The low levels of HeH₄⁵⁺ as a crossed bow tie

Nucleus 1 (charge 2) is at (0,0,0); nuclei 2,3 (charge 1) are at height z = 1.5, 1.25 from the z axis, at azimuths 0° and 180°; nuclei 4,5 (charge 1) are at height z = −1.5, 1.25 from the z axis, at azimuths 90° and 270°. They are held fixed. An electron in ℝ³, at distances r₁, …, r₅ from them, has H = −½Δ − 2/r₁ − 1/r₂ − 1/r₃ − 1/r₄ − 1/r₅ in atomic units. Which levels lie below −1.71125, and in what order?

Bounds are rounded outwards (lower ones down, upper ones up). Gaps come from the printed bounds.

The point group D₂d makes the sites within {2–5} equivalent. Its 5 symmetry sectors are named here by a function that belongs to each, about the centroid, (s) being the invariant one; (x,y) is 2-fold. The second level of (s) is called 2(s). One s orbital on each of the 5 sites spans 2×(s), (x,y) and (z), and the 15 p orbitals span 2×(s), 4×(x,y), 3×(z), (xy) and (xyz).

The table gives the distances Rᵢⱼ and, from their unrounded values, the potential of the other charges Zⱼ and ⟨H⟩ (rounded up) in each nucleus's own 1s orbital.
site | to 1 | to 2 | to 3 | to 4 | to 5 | Σ Zⱼ/Rᵢⱼ | 1s energy
1 | 0 | 1.95 | 1.95 | 1.95 | 1.95 | 2.05 | −4.04
2 | 1.95 | 0 | 2.5 | 3.48 | 3.48 | 2.00 | −2.42

By Birman–Schwinger, the levels below −(1.85)²/2 are as many as the eigenvalues above 1.85 of Σ ZᵢPᵢₙ/n, where Zᵢ is site i's charge and Pᵢₙ projects on its shell n of Sturmians (hydrogen orbitals with exponent 1.85) in the inner product of −½Δ + 1.71125. Past shell N, replacing 1/n by 0 can only lower that count, and by 1/(N+1) only raise it. The larger count is finite once 6/(N+1) < 1.85, from N = 3 on. Interval arithmetic gives these numbers of levels in each sector, and of states in all:
N | (s) | (x,y) | (z) | others | states | time
2 | ≥1 | ≥0 | ≥0 | ≥0 | ≥1 | 7 ms
3 | 1–4 | 0–2 | 1–3 | 0 | 2–11 | 30 ms
4 | 2–3 | 1–2 | 1 | 0 | 5–8 | 30 ms
6 | 2 | 2 | 1 | 0 | 7 | 50 ms
So exactly 7 states, not counting spin, lie below −1.71125.

Moving the exponent from 1.85 until a count changes encloses each level E.
level | N=4 (90 ms) | N=8 (0.2 s) | N=13 (3.6 s) | functions | last gap/(−E)
1(s) | [−4.30, −3.63] | [−4.090, −3.998] | [−4.064, −4.036] | 583 | 0.7%
2(s) | [−2.58, −1.76] | [−2.361, −2.284] | [−2.339, −2.317] | 583 | 0.9%
1(x,y) | [−2.47, −2.06] | [−2.375, −2.353] | [−2.3688, −2.3634] | 1022 | 0.2%
2(x,y) | [−1.94, −1.31] | [−1.794, −1.763] | [−1.7858, −1.7796] | 1022 | 0.3%
1(z) | [−2.69, −2.22] | [−2.612, −2.590] | [−2.6058, −2.6005] | 579 | 0.2%
Of 8 pairs of levels in different sectors, these columns order 4, 7 and 8. N = 13 proves 1(s) < 1(z) < 1(x,y) < 2(s) < 2(x,y). For the ground level, the first table's −4.04 is a better ceiling.

The first excitation, to 1(z), costs between 1.43 and 1.47.

With all lengths times 2, N = 13 gives 1(s) in [−3.07, −2.96], 1(z) in [−1.644, −1.633], 1(x,y) in [−1.564, −1.549], 2(s) in [−1.621, −1.590] and 2(x,y) in [−1.376, −1.356]. So on the way 1(x,y) crosses 2(s).